Frustrating spins 1/2 on a 12-site fragment of the triangular lattice

All 12 sites have spin s = 1/2. H = Σ J Sᵢ·Sⱼ over 19 bonds:
J = 1 on 1–4, 2–5, 3–4, 4–7, 5–6, 5–7, 6–8, 6–9, 7–8, 8–11, 9–10, 9–12
J = x on 1–3, 2–6, 4–5, 5–8, 7–11, 8–9, 10–12
As x rises from 0, bound the first point x* at which the ground state's total spin changes.

Bounds are rounded outwards (lower ones down, upper ones up), and the intercepts and slopes of the states' lines are rounded up. Percentages come from the printed bounds.

Write H = A + xB. For x ≤ 0, Lieb–Mattis applies to the sublattices {1,2,3,6,7,10,11,12} and {4,5,8,9}, of spins 8×1/2 = 4 and 4×1/2 = 2, so S = 2. Let E be the lowest energy with S = 2, and F that of the other 6 sectors. Certified diagonalization (<0.1 s) gives, at x = 0:
S | multiplets | energy ≥ | slope ⟨B⟩ ≤
0 | 132 | −4.466 | 1.089
1 | 297 | −4.666 | 1.270
2 | 275 | −4.783 | 1.365
3 | 154 | −3.393 | 1.477
4 | 54 | −1.798 | 1.430
5 | 11 | 0.310 | 1.572
The one sector left out has energy ≥ 2.999.

Split B into solvable pieces, with S(…) summing spins:
  0.5 S₅·S(4,8) ≥ −0.5×(1/2)×(1 + 1) = −0.5; likewise S₈·S(5,9)
  S₁·S₃ ≥ −(1/2)×(1/2 + 1) = −0.75; likewise S₁₀·S₁₂
  S₂·S₆ ≥ −(1/2)×(1/2 + 1) = −0.75; likewise S₇·S₁₁
  0.5 S₄·S₅ ≥ −0.5×(1/2)×(1/2 + 1) = −0.375; likewise S₈·S₉
Pairs in several pieces get their full J: 2×0.5 = 1 on 4–5, 5–8 (and pairs equivalent by symmetry). So B ≥ −2×0.5 − 2×0.75 − 2×0.75 − 2×0.375 = −4.75. By Weyl, F ≥ −4.666 − 4.75x while E's state at x = 0 gives E ≤ −4.782 + 1.365x, so x* ≥ 0.116/6.115 ≥ 0.0189.

E and F are concave, so they lie above their chords and below their states' lines ⟨A⟩ + x⟨B⟩. The spin holds while one of E's lines is under F's chords, and has changed once one of F's lines is under E's chords. A coarse scan first finds the spin changed at x = 1, so start there.
x = 1: E ≥ −3.862 with line −1.947 − 1.913x, and F ≥ −4.762 (S = 0) with line −1.53 − 3.23x.
  −4.782 + 1.365x minus F's chord is −0.116 at 0 and 1.345 at 1, so x* ≥ 1×0.116/1.461 ≥ 0.079.
  −1.53 − 3.23x minus E's chord is 3.253 at 0 and −0.898 at 1, so x* ≤ 1×3.253/4.151 ≤ 0.79.
x = 0.5: E ≥ −4.161 with line −4.698 + 1.077x, and F ≥ −4.116 (S = 1) with line −4.441 + 0.654x.
  [0, 0.5] is safe: at worst, where two of E's lines meet at 0.084/0.288, −4.383 < −4.346.
  −4.698 + 1.077x minus F's chord is −0.0435 at 0.5 and 1.141 at 1, so x* ≥ 0.5 + 0.5×0.0435/1.1845 ≥ 0.51.
  −1.53 − 3.23x minus E's chord is 1.016 at 0.5 and −0.898 at 1, so x* ≤ 0.5 + 0.5×1.016/1.914 ≤ 0.77.
x = 0.6: E ≥ −4.059 with line −4.636 + 0.965x, and F ≥ −4.083 (S = 1) with line −4.091 + 0.016x.
  −4.636 + 0.965x minus F's chord is −0.0375 at 0.5 and 0.026 at 0.6, so x* ≥ 0.5 + 0.1×0.0375/0.0635 ≥ 0.559.
  −4.091 + 0.016x minus E's chord is 0.078 at 0.5 and −0.0224 at 0.6, so x* ≤ 0.5 + 0.1×0.078/0.1004 ≤ 0.578.
x = 0.57: E ≥ −4.0876 with line −4.6583 + 1.0015x, and F ≥ −4.0858 (S = 1) with line −4.1923 + 0.1871x.
  [0.5, 0.57] is safe: at worst, at 0.57, −4.087 < −4.086.
  −4.6583 + 1.0015x minus F's chord is −0.001645 at 0.57 and 0.0256 at 0.6, so x* ≥ 0.57 + 0.03×0.001645/0.027245 ≥ 0.5718.
  −4.1923 + 0.1871x minus E's chord is 0.001947 at 0.57 and −0.02104 at 0.6, so x* ≤ 0.57 + 0.03×0.001947/0.022987 ≤ 0.5726.

So 0.5718 ≤ x* ≤ 0.5726. The width is 0.14% of the lower end, and Weyl's bound reached 3.3% of that end. To first order in x, S = 0 would cross at (−4.466 + 4.783)/(1.365 − 1.089) ≈ 1.15. Classical spins start to cant near 0.382. Further diagonalization finds a ground state with S = 1 at x = 0.574; S = 0 at x = 1, 1.5, 2, 3, 5 and 10.